⁶⁰Cu in the f7/2–p3/2 shell model with a surface delta force, spin 2

⁶⁰Cu is modelled as nine protons and eleven neutrons outside an inert ⁴⁰Ca core, in the finite basis of the orbits 0f7/2 and 1p3/2 at ε = 0 and 2.1 MeV. They interact only through the surface delta force −4πA δ(Ω₁₂), with all radial integrals set to 1 and A = 0.5 MeV for pairs of isospin 0 and 0.4 MeV for isospin 1. Bound E, the lowest of the 37 levels with spin I = 2.

Bounds are rounded outwards (lower ones down, upper ones up). Gaps come from the printed numbers, and each set of other percentages is rounded to sum to 100%, counting any unlisted rest.

Diagonal elements of the interaction V, in MeV:
f7/2–f7/2, J = 0…7: −1.60, −1.05, −0.38, −0.49, −0.19, −0.47, −0.09, −0.82
f7/2–p3/2, J = 2…5: −0.69, −0.76, −0.06, −1.33 (T = 0) and −0.82, 0, −0.25, 0 (T = 1)
p3/2–p3/2, J = 0…3: −0.80, −0.60, −0.16, −0.60
Between J = 0 pairs in f7/2, p3/2, V ≈ [−1.60, −1.13; −1.13, −0.80].

Average over all determinants of protons (f7/2)⁸ (p3/2)¹, neutrons (f7/2)⁸ (p3/2)³. Pair counts times means of the unrounded V, isospin 0 then 1, are 36·(−0.666667) + 84·(−0.228571) for f7/2–f7/2, 16·(−0.750000) + 48·(−0.200000) for f7/2–p3/2 and 1.875·(−0.600000) + 4.125·(−0.266667) for p3/2–p3/2. With Σε = 8.4, this centroid, taken without regard to spin, is −58.62.

H is the sum over 190 pairs of V + (ε₁ + ε₂)/19, whose lowest eigenvalues, with their (J, T), are at least −2.331 (0, 1), −1.717 (3, 0), −1.716 (5, 0), −1.564 (1, 0), −1.275 (2, 1), −0.816 (7, 0), −0.576 (2, 0) and −0.385 (4, 1). So E ≥ 190·(−2.331) ≥ −442.89. By Yang's bound one pair state holds at most 20·6/(2·24) = 5/2 pairs, so filling the multiplets gives E ≥ (15/2)·(−2.331) + (35/2)·(−1.717) + (55/2)·(−1.716) + (15/2)·(−1.564) + (75/2)·(−1.275) + (75/2)·(−0.816) + (25/2)·(−0.576) + (85/2)·(−0.385) ≥ −208.43.

Minimizing ⟨H⟩ over two-body density matrices that obey necessary conditions gives a lower bound. Coupled to good angular momentum, the matrix has 30 entries, with ⟨I²⟩ = 6 (which fixes the spin only on average) and ⟨T²⟩ ≥ 2. D, Q and G require ⟨O†O⟩ ≥ 0 for O = aa, a†a† and a†a, and T1 and T2 require ⟨O†O + OO†⟩ ≥ 0 for a†a†a† and a†a†a, in blocks labelled by the rank and isospin of O. Where a row's optimum clearly violates a block not yet imposed, one is named. The last row gives up isospin averaging, to fix exactly Z = 9 valence protons.
conditions | blocks, largest size | E ≥ | gap | violated eigenvalue | time
D | 12, 3 | −273.01 | 15899% | G(1, 0): −16 | 20 ms
DQ | 24, 3 | −64.13 | 311% | G(1, 0): −0.50 | 30 ms
DG | 28, 4 | −65.49 | 413% | Q(3, 0): −0.19 | 40 ms
DQG | 40, 4 | −61.88 | 143% | T2(3/2, 1/2): −0.083 | 50 ms
+T1 | 58, 12 | −61.88 | 143% | T2(3/2, 1/2): −0.083 | 0.1 s
+T2 | 79, 34 | −61.40 | 107% | – | 0.3 s
+sharp Z | 86, 68 | −60.52 | 42% | – | 3 s
From above, diagonalization (243 states, 80 ms) gives −59.96. So −60.52 ≤ E ≤ −59.96 MeV, with the lower bound from the +sharp Z row, whose own certificate isn't printed. Gaps to that upper bound are shares of 1.34 MeV, the trial state's gain below the centroid.

In the trial state, the DQG certificate's squares make up its gap of 1.92 MeV (G 57%, Q 43%). Of its 16 G blocks, these matter most. Listed, from unrounded values, are the lowest eigenvalue at the DQ optimum, the MeV lost if the block is dropped, its squares' value in the trial state, and the main transitions in its leading square.
block | eigenvalue | loss | value | transitions
(3, 0) | −0.48 | 0.50 | 0.95 | 56% p3/2→p3/2, 32% p3/2→f7/2, 10% f7/2→f7/2
(1, 0) | −0.50 | 0.059 | 0.06 | 100% f7/2→f7/2
(5, 0) | −0.09 | 0.0070 | 0.06 | 90% p3/2→f7/2, 10% f7/2→p3/2

The orbits' occupations (uncertified), and the number of pairs in the fullest J = 0 isotriplet:
optimum | f7/2 | p3/2 | pairs
DQ | 14.72 | 5.28 | 5.35
DQG | 15.11 | 4.89 | 3.28
+T1 | 15.11 | 4.89 | 3.28
+T2 | 15.07 | 4.93 | 3.20
diagonalization | 15.50 | 4.50 | 2.94

With ⟨H⟩ ≤ −59.95 (just above the upper bound) added, the last rung proves that the lowest state has, on average, 14.40 to 15.81 nucleons in f7/2 and 4.19 to 5.60 in p3/2. So f7/2 holds at least 0.19 fewer than the 16 of simple filling.